Classical spins with Kitaev and off-diagonal terms on the sodalite net, with J₁, K₁ and Γ₁

The infinite sodalite net has sites (2,1,0), (1,2,0), (2,0,1), (0,2,1), (1,0,2), (0,1,2), repeated with periods (2,2,2), (2,−2,2) and (−2,2,2), with metric R² = x² + y² + z². Each site has a classical unit vector S in three dimensions, and each pair of class 1 has the energy J₁ S·S′ + K₁ S_γS′_γ − Γ₁ n_αn_β(S_αS′_β + S_βS′_α). For the separation (x, y, z) from S to S′, n is the shortest integer vector along it, γ is the axis on which n vanishes, and α, β are the axes on which n is not zero.

class | R² | example | pairs per site
1 | 2 | (2,1,0) to (1,2,0) | 2

Bound the ground-state energy per site, E₀, for (J₁, K₁, Γ₁) = (5, 5, −6), (−4, −5, −4), (4, −5, 2) and (−3, 3, −2).

Decimal bounds are rounded outwards (lower ones down, upper ones up). Gaps come from the printed bounds.

The Luttinger–Tisza method relaxes |S| = 1 on every site to ⟨|S|²⟩ = 1 on average. The energy is then a quadratic form in Fourier modes, so E₀ ≥ min λ(k), where λ is the lowest eigenvalue of Λ = ½ Σ M e^(ik·r), summed over the separations r from one sublattice to another, with M the matrix of a bond S·MS′. Here k·r = ux + vy + wz, and the sublattices are those of (0,1,2), (0,2,1), (1,0,2), (1,2,0), (2,0,1) and (2,1,0). The nonzero upper entries are
Λ(1x,2x) = Λ(5x,6x) = (1/2)J₁ e^(i(v−w)) + (1/2)K₁ e^(i(v−w))
Λ(1x,3x) = Λ(1y,3y) = Λ(4x,6x) = Λ(4y,6y) = (1/2)J₁ e^(i(u−v))
Λ(1x,3y) = Λ(1y,3x) = Λ(4x,6y) = Λ(4y,6x) = (1/2)Γ₁ e^(i(u−v))
Λ(1x,4x) = Λ(1y,4y) = Λ(3x,6x) = Λ(3y,6y) = (1/2)J₁ e^(i(−u−v))
Λ(1x,4y) = Λ(1y,4x) = Λ(3x,6y) = Λ(3y,6x) = −(1/2)Γ₁ e^(i(−u−v))
Λ(1x,5x) = Λ(2x,6x) = (1/2)J₁ e^(i(v+w)) + (1/2)K₁ e^(i(v+w))
Λ(1y,2y) = Λ(1z,2z) = Λ(5y,6y) = Λ(5z,6z) = (1/2)J₁ e^(i(v−w))
Λ(1y,2z) = Λ(1z,2y) = Λ(5y,6z) = Λ(5z,6y) = (1/2)Γ₁ e^(i(v−w))
Λ(1y,5y) = Λ(1z,5z) = Λ(2y,6y) = Λ(2z,6z) = (1/2)J₁ e^(i(v+w))
Λ(1y,5z) = Λ(1z,5y) = Λ(2y,6z) = Λ(2z,6y) = −(1/2)Γ₁ e^(i(v+w))
Λ(1z,3z) = Λ(4z,6z) = (1/2)J₁ e^(i(u−v)) + (1/2)K₁ e^(i(u−v))
Λ(1z,4z) = Λ(3z,6z) = (1/2)J₁ e^(i(−u−v)) + (1/2)K₁ e^(i(−u−v))
Λ(2x,3x) = Λ(2z,3z) = Λ(4x,5x) = Λ(4z,5z) = (1/2)J₁ e^(i(−u−w))
Λ(2x,3z) = Λ(2z,3x) = Λ(4x,5z) = Λ(4z,5x) = −(1/2)Γ₁ e^(i(−u−w))
Λ(2x,4x) = Λ(2z,4z) = Λ(3x,5x) = Λ(3z,5z) = (1/2)J₁ e^(i(u−w))
Λ(2x,4z) = Λ(2z,4x) = Λ(3x,5z) = Λ(3z,5x) = (1/2)Γ₁ e^(i(u−w))
Λ(2y,3y) = Λ(4y,5y) = (1/2)J₁ e^(i(−u−w)) + (1/2)K₁ e^(i(−u−w))
Λ(2y,4y) = Λ(3y,5y) = (1/2)J₁ e^(i(u−w)) + (1/2)K₁ e^(i(u−w))

Symmetric points of the zone, with some exact eigenvalues, are:
k₁ = (0°, 0°, 0°): −2Γ₁, −J₁ − K₁ (×3), −Γ₁ (×3), Γ₁ (×5), and six more
k₂ = (90°, 0°, 0°): −Γ₁ (×5), Γ₁ (×3), J₁ + K₁ (×3), 2Γ₁, and six more
k₃ = (45°, 45°, 0°): −J₁, J₁, and 16 more
k₄ = (45°, 45°, 45°): −J₁ − K₁ − Γ₁, J₁ + K₁ + Γ₁, and 16 more

For (5, 5, −6), the largest singular value of M is 11 in class 1, so term by term E₀ ≥ −2·11 = −22.
In floating point, λ = −10, −13.6603, −14.5758, −14 at the symmetric points. The least found is −14.5758, at k₃. A grid of N steps along each reciprocal period misses at most B(2π/N)²/8, where B sums bounds on Λ's second derivatives in those phases. With B = 99/16, the grids N = 8, 64, 8192 (refined only where needed, in interval arithmetic) each have the least λ = −14.5758, and so prove E₀ ≥ −15.06, −14.5833, −14.5759, in 20 s. The eigenvector at (45°, 45°, 0°) would need |S|² in about the ratio 0.85 : 1 : 0.85 : 0.85 : 1 : 0.85 on the sublattices.
Coplanar spins, optimized in the 12-site cell with periods (2,2,2), (2,−2,2), (4,0,−4) (directions not listed), have energies per site, coupling by coupling, of (−6.3241, −4.2168, −4) and E ≤ −14.5409. So −14.5759 ≤ E₀ ≤ −14.5409. Relative to the size of the upper bound, the gaps were 51% (terms) and 0.24% (Luttinger–Tisza).

For (−4, −5, −4), the largest singular value of M is 9 in class 1, so term by term E₀ ≥ −2·9 = −18.
Here λ = −11.7284, −9, −12.0499, −13 at the symmetric points. The least found is −13, at k₄. With B = 39/8, the grids N = 8, 64, 8192 each have the least λ = −13, and so prove E₀ ≥ −13.38, −13.0059, −13.0001, in 5 s.
Noncoplanar spins, optimized in the 24-site cell with periods (4,4,0), (4,0,4), (0,4,4) (directions not listed), have energies (−4, −5, −4) and E = −13. So −13.0001 ≤ E₀ ≤ −13. The gaps were 38% (terms) and 0.00077% (Luttinger–Tisza, all from the grid and rounding).

For (4, −5, 2), the largest singular value of M is 6 in class 1, so term by term E₀ ≥ −2·6 = −12.
Here λ = −6.1789, −5.1789, −5.6569, −5.1231 at the symmetric points. The least found is −6.1789, at k₁. With B = 27/8, the grids N = 8, 64, 8192 each have the least λ = −6.1789, and so prove E₀ ≥ −6.44, −6.1830, −6.1790, in 6 s.
Noncoplanar spins, optimized in the 6-site cell with periods (2,2,2), (2,−2,2), (−2,2,2) (directions not listed), have energies (−3.4599, −2.7190, 0) and E ≤ −6.1789. So −6.1790 ≤ E₀ ≤ −6.1789. The gaps were 94% (terms) and 0.0016% (Luttinger–Tisza, all from the grid and rounding).

For (−3, 3, −2), the largest singular value of M is 5 in class 1, so term by term E₀ ≥ −2·5 = −10.
Here λ = −4.2426, −4.2426, −4.2426, −4.1623 at the symmetric points. The least found is −4.2426, at k₁, k₂ and k₃. With B = 45/16, the grids N = 8, 32 each have the least λ = −4.2426, and so prove E₀ ≥ −4.46, −4.257, in 10 s.
Noncoplanar spins, optimized in the 6-site cell with periods (2,2,2), (2,−2,2), (−2,2,2) (directions not listed), have energies (−5.74287, 1.50023, 0) and E ≤ −4.2426. So −4.257 ≤ E₀ ≤ −4.2426. The gaps were 136% (terms) and 0.34% (Luttinger–Tisza, all from the grid and rounding).